A ring of 17 squares around 1/2 of a flux quantum

A · · B ·
C D E F ·
G ○ ○ H I
J K ○ L M
N O P Q ·

A flux f = 1/2 threads the hole ○, and the lettered unit squares are field-free, with Neumann walls. Bound the lowest eigenvalue λ₁ of the continuum magnetic Laplacian.

Bounds, including those on the difference between two levels, are rounded outwards (lower ones down, upper ones up). Gaps and that difference come from the printed bounds.

For an upper bound, let ψ have constant modulus, and let its phase change only across the strips from the hole to the outside: D, E, G and P of length 1; HI, JK, KO and LM of length 2. They cross at right angles in K, and add like resistors, to Σ1/length = 6, so λ₁ ≤ π²/(17×6) ≤ 0.0968.

From below, split ψ into its means on the squares and a remainder, which costs at least π². That gives 1/λ₁ ≤ 1/a + 1/π², where a is the lowest level of the squares' graph Laplacian, with the phase π on OP. Less 0.0498, that matrix has these Gaussian pivots:

square | neighbours | diagonal | pivot
A | C | 0.9502 | 0.950
B | F | 0.9502 | 0.950
C | A D G | 2.9502 | 1.898
D | C E | 1.9502 | 1.423
E | D F | 1.9502 | 1.248
F | B E H | 2.9502 | 1.096
G | C J | 1.9502 | 1.038
H | F I L | 2.9502 | 1.967
I | H M | 1.9502 | 1.442
J | G K N | 2.9502 | 1.940
K | J O | 1.9502 | 1.435
L | H M Q | 2.9502 | 2.240
M | I L | 1.9502 | 0.420
N | J O | 1.9502 | 1.195
O | K N P | 2.9502 | 0.629
P | O Q | 1.9502 | 0.361
Q | L P | 1.9502 | 0.00072

All 17 are positive, so a > 0.0498 and λ₁ ≥ 0.0495. On Crouzeix–Raviart triangles of diameter h:

h | edges | Liu's bound | linear Ritz | gap/Ritz | time
1 | 117 | 0.0556 | 0.0697 | 20% | 20 ms
1/2 | 438 | 0.0589 | 0.0646 | 8.8% | 30 ms
1/4 | 1692 | 0.0604 | 0.0627 | 3.7% | 60 ms
1/8 | 6648 | 0.06104 | 0.06194 | 1.5% | 0.3 s

Given Liu's bound on a higher level, Lehmann–Goerisch with quartic elements encloses two.

f | graph bound | given | λ₁ | λ₂ | strips' bound
1/12 | 0.00148 | λ₃ ≥ 0.296 | 0.001859 to 0.001860 | 0.1988 to 0.1989 | π²/3672 ≤ 0.00269
1/6 | 0.00597 | λ₃ ≥ 0.326 | 0.007423 to 0.007424 | 0.1712 to 0.1713 | π²/918 ≤ 0.0108
1/4 | 0.0133 | λ₃ ≥ 0.359 | 0.01664 to 0.01665 | 0.1421 to 0.1422 | π²/408 ≤ 0.0242
1/3 | 0.0236 | λ₃ ≥ 0.391 | 0.02942 to 0.02943 | 0.1142 to 0.1143 | 2π²/459 ≤ 0.0431
5/12 | 0.0365 | λ₃ ≥ 0.415 | 0.04556 to 0.04557 | 0.08884 to 0.08886 | 25π²/3672 ≤ 0.0672
1/2 | 0.0495 | λ₃ ≥ 0.425 | 0.06147 to 0.06148 | 0.06981 to 0.06982 | π²/102 ≤ 0.0968

At f = 1/2 they avoid crossing by 0.00833 to 0.00835, and the lower quartic state has these probabilities, in percent and uncertified:

 0.7    ·    ·  9.4    ·
 0.4  2.0  5.6  9.1    ·
 0.2    ○    ○ 10.6 11.7
 1.6  2.8    ○ 10.8 11.8
 2.9  4.1  6.8  9.5    ·